Casimir bounds for Ni₆Mn₃ as a triangulated polyhedron with 9 vertices

Sites 1, 2, 5, 6, 7, 9 are Ni²⁺ (s = 1); sites 3, 4, 8 are Mn²⁺ (s = 5/2). H = Σ J Sᵢ·Sⱼ over 21 bonds (model values, cm⁻¹):
J = 12 on 1–2, 2–5, 6–9, 7–9
J = 8 on 1–3, 1–4, 2–3, 3–6, 4–5, 4–6, 4–7, 5–8, 7–8, 8–9
J = −8 on 1–5, 2–6, 5–6, 5–9, 6–7
J = 6 on 3–4, 4–8
Bound E₀, the lowest of its 157,464 energies, by splitting H into solvable pieces.

Bounds, including those in the coupled state's steps, are rounded outwards (lower ones down, upper ones up). Gaps, the slack and its shares come from the printed numbers.

If H is a sum of pieces, E₀ is at least the sum of their lowest eigenvalues. S(A) sums the spins on the sites A, so S(A)² = Σ s(s+1) + 2Σ Sᵢ·Sⱼ. Two such spins of sizes a and b, coupled to c (written a ⊗ b → c), have S(A)·S(B) = [c(c+1) − a(a+1) − b(b+1)]/2. Images are under (1 7)(2 9)(3 8)(5 6).

Minimizing each bond, E₀ ≥ −4×12×1×(1 + 1) − 10×8×1×(5/2 + 1) − 5×8×1×1 − 2×6×(5/2)×(5/2 + 1) = −521. That would need S₄·S(1,3,5,6,7,8) = −4×3.5 − 2×8.75 = −31.5, below its minimum −25.

A star is a site with some of its neighbours. A linear program shares the couplings among stars:
  2 S₃·S(1,2,4,6) ≥ −2×(5/2)×(11/2 + 1) = −32.5; likewise S₈·S(4,5,7,9)
  2 S₄·S(1,3,6,8) ≥ −2×(5/2)×(7 + 1) = −40; likewise S₄·S(3,5,7,8)
  6 S₁·S(2,3,4) ≥ −6×1×(6 + 1) = −42; likewise S₇·S(4,8,9)
  6 S₂·S(1,3,5) ≥ −6×1×(9/2 + 1) = −33; likewise S₉·S(6,7,8)
  6 S₅·S(2,4,8) ≥ −6×1×(6 + 1) = −42; likewise S₆·S(3,4,9)
  −8 S₁·S₅ ≥ −8×1×1 = −8; likewise S₆·S₇
  −8 S₂·S₆ ≥ −8×1×1 = −8; likewise S₅·S₉
  −8 S₅·S₆ ≥ −8×1×1 = −8
Pairs in several pieces get their full J: 2×6 = 12 on 1–2, 2–5; 6 + 2 = 8 on 1–3, 1–4, 2–3, 3–6, 4–5; 3×2 = 6 on 3–4 (and pairs equivalent by symmetry). So E₀ ≥ −2×32.5 − 2×40 − 2×42 − 2×33 − 2×42 − 2×8 − 2×8 − 8 = −419. No weights do better: ⟨Sᵢ·Sⱼ⟩ = −1 on 1–2, 7–9; −3.5 on 1–3, 7–8; −2.5 on 1–4, 4–5, 4–6, 4–7; 1 on 1–5, 2–6, 5–6, 5–9, 6–7; −2.625 on 2–3, 3–6, 5–8, 8–9; −1.875 on 2–5, 6–9; −7.5 on 3–4, 4–8 obeys all such inequalities at this energy. But it makes S(1,3,4)² = 19.5 + 2×(−3.5 − 2.5 − 7.5) = −7.5, below its minimum 0.

Adding triangles:
  (14/3) S₂·S(1,3,5) ≥ −(14/3)×1×(9/2 + 1) = −77/3; likewise S₉·S(6,7,8)
  (20/3) S₅·S(2,4,8) ≥ −(20/3)×1×(6 + 1) = −140/3; likewise S₆·S(3,4,9)
  (10/3) S₁·S(2,4) ≥ −(10/3)×1×(7/2 + 1) = −15; likewise S₇·S(4,9)
  (5/3) S(1,2,3)² ≥ (5/3)×(1/2)×(3/2) = 5/4; likewise S(7,8,9)²
  (7/3) S(1,3,4)² ≥ 0; likewise S(4,7,8)²
  (2/3) S₂·S(1,5) ≥ −(2/3)×1×(2 + 1) = −2; likewise S₉·S(6,7)
  (2/3) S(3,4,6)² ≥ 0; likewise S(4,5,8)²
  −8 S₁·S₅ ≥ −8×1×1 = −8; likewise S₆·S₇
  −8 S₂·S₆ ≥ −8×1×1 = −8; likewise S₅·S₉
  −8 S₅·S₆ ≥ −8×1×1 = −8
Pairs in several pieces get their full J: 14/3 + 2×10/3 + 2/3 = 12 on 1–2; 14/3 + 10/3 = 8 on 1–3, 1–4, 2–3; 20/3 + 14/3 + 2/3 = 12 on 2–5; 14/3 + 4/3 = 6 on 3–4; 20/3 + 4/3 = 8 on 3–6, 4–5 (and pairs equivalent by symmetry). Subtract the squares' s(s+1) terms, (38/3)×2 + (46/3)×(35/4) = 319/2. So E₀ ≥ −2×77/3 − 2×140/3 − 2×15 + 2×5/4 − 2×2 − 2×8 − 2×8 − 8 − 319/2 = −1127/3. Bicliques such as S(1,6)·S(2,3,4,5) gain nothing.

Any state's mean energy bounds E₀ from above. A collinear state with 2, 4, 9 down frustrates 1–3, 2–6, 3–6, 5–8, 5–9, 7–8 and gives −2×37.5 − 6×20 − 4×12 − 3×8 + 2×8 + 4×20 = −171. In a coupled state Sᵢ acts as gᵢS(A) (projection theorem), with g = 1 at first. Joining A to B adds the energy K times the product S(A)·S(B), where K = Σ J gᵢgⱼ over the bonds between them:
  Align S(1,7) to 2: g = 1/2.
  Align S(3,5) to 7/2: g = 2/7 for s = 1 and 5/7 for s = 5/2.
  Align S(6,8) to 7/2: g = 2/7 for s = 1 and 5/7 for s = 5/2.
  S₂ with S(3,5), 1 ⊗ 7/2 → 5/2: product (8.75 − 2 − 15.75)/2 = −4.5, K = 8×(5/7) + 12×(2/7) = 64/7, energy −288/7; g scales by (2 − 4.5)/8.75 = −2/7 and 9/7.
  S(6,8) with S₉, 7/2 ⊗ 1 → 5/2: product (8.75 − 15.75 − 2)/2 = −4.5, K = 12×(2/7) + 8×(5/7) = 64/7, energy −288/7; g scales by (15.75 − 4.5)/8.75 = 9/7 and −2/7.
  S(2,3,5) with S(6,8,9), 5/2 ⊗ 5/2 → 3: product (12 − 8.75 − 8.75)/2 = −2.75, K = −2×8×(−2/7)×(18/49) + 2×8×(18/49)×(45/49) − 8×(18/49)×(18/49) > 5.9975, energy < −16.493; g scales by 1/2 and 1/2.
  S(1,7) with S(2,3,5,6,8,9), 2 ⊗ 3 → 5: product (30 − 6 − 12)/2 = 6, K = 2×12×(−1/7)×(1/2) + 2×8×(45/98)×(1/2) − 2×8×(9/49)×(1/2) = 24/49, energy 144/49; g scales by (6 + 6)/30 = 2/5 and 3/5.
  S(1,2,3,5…9) with S₄, 5 ⊗ 5/2 → 5/2: product (8.75 − 30 − 8.75)/2 = −15, K = 2×8×(1/5) + 2×6×(27/98) + 2×8×(27/245) = 2026/245, energy −6078/49.
So E₀ ≤ −2×288/7 − 16.493 + 144/49 − 6078/49 < −219.88, with S = 5/2.

method | certified E₀ | relative gap to −233.83
21 bonds | ≥ −521.00 | 123%
+ 237 stars | ≥ −419.00 | 79%
+ 15 triangles | ≥ −375.67 | 61%
+ 66 bicliques | ≥ −375.67 | 61%
+ mixtures of S(A)², S(B)², S(A)·S(B) (0.2 s) | ≥ −256.91 | 9.9%
SDP, ⟨O†O⟩ ≥ 0 for O linear in the spins (20 moments, <0.1 s) | ≥ −323.91 | 39%
SDP, O quadratic (366 moments, 0.1 s) | ≥ −241.74 | 3.4%
collinear | ≤ −171.00 | 27%
coupled | ≤ −219.88 | 6.0%
matrix-product state (52 multiplets kept, S = 1/2, 1 s) | ≤ −233.83 | 0

Uncertified ⟨Sᵢ·Sⱼ⟩, averaged over images, in the matrix-product state (coupled state in brackets): −0.50 (−0.43) on 1–2, −0.63 (1.38) on 1–3, −2.56 (−3.00) on 1–4, 0.61 (0.55) on 1–5, −2.80 (−3.21) on 2–3, −1.01 (−1.29) on 2–5, 0.23 (0.29) on 2–6, −2.31 (−4.13) on 3–4, −2.08 (−0.93) on 3–6, −1.64 (−1.65) on 4–5, 0.13 (−0.37) on 5–6. The last split's slack, −233.83 + 375.67 = 141.84, divides among its pieces by how far their means in that state (from unrounded correlations) exceed their minima:
piece | mean | minimum | share with images
(7/3) S(1,3,4)² | 19.8 | 0 | 28%
(20/3) S₅·S(2,4,8) | −31.5 | −140/3 | 21%
(5/3) S(1,2,3)² | 8.1 | 1.25 | 10%
−8 S₂·S₆ | −1.9 | −8 | 9%
(14/3) S₂·S(1,3,5) | −20.1 | −77/3 | 8%
(2/3) S(3,4,6)² | 5.0 | 0 | 7%
(10/3) S₁·S(2,4) | −10.2 | −15 | 7%
−8 S₅·S₆ | −1.1 | −8 | 5%
−8 S₁·S₅ | −4.9 | −8 | 4%
(2/3) S₂·S(1,5) | −1.01 | −2 | 1%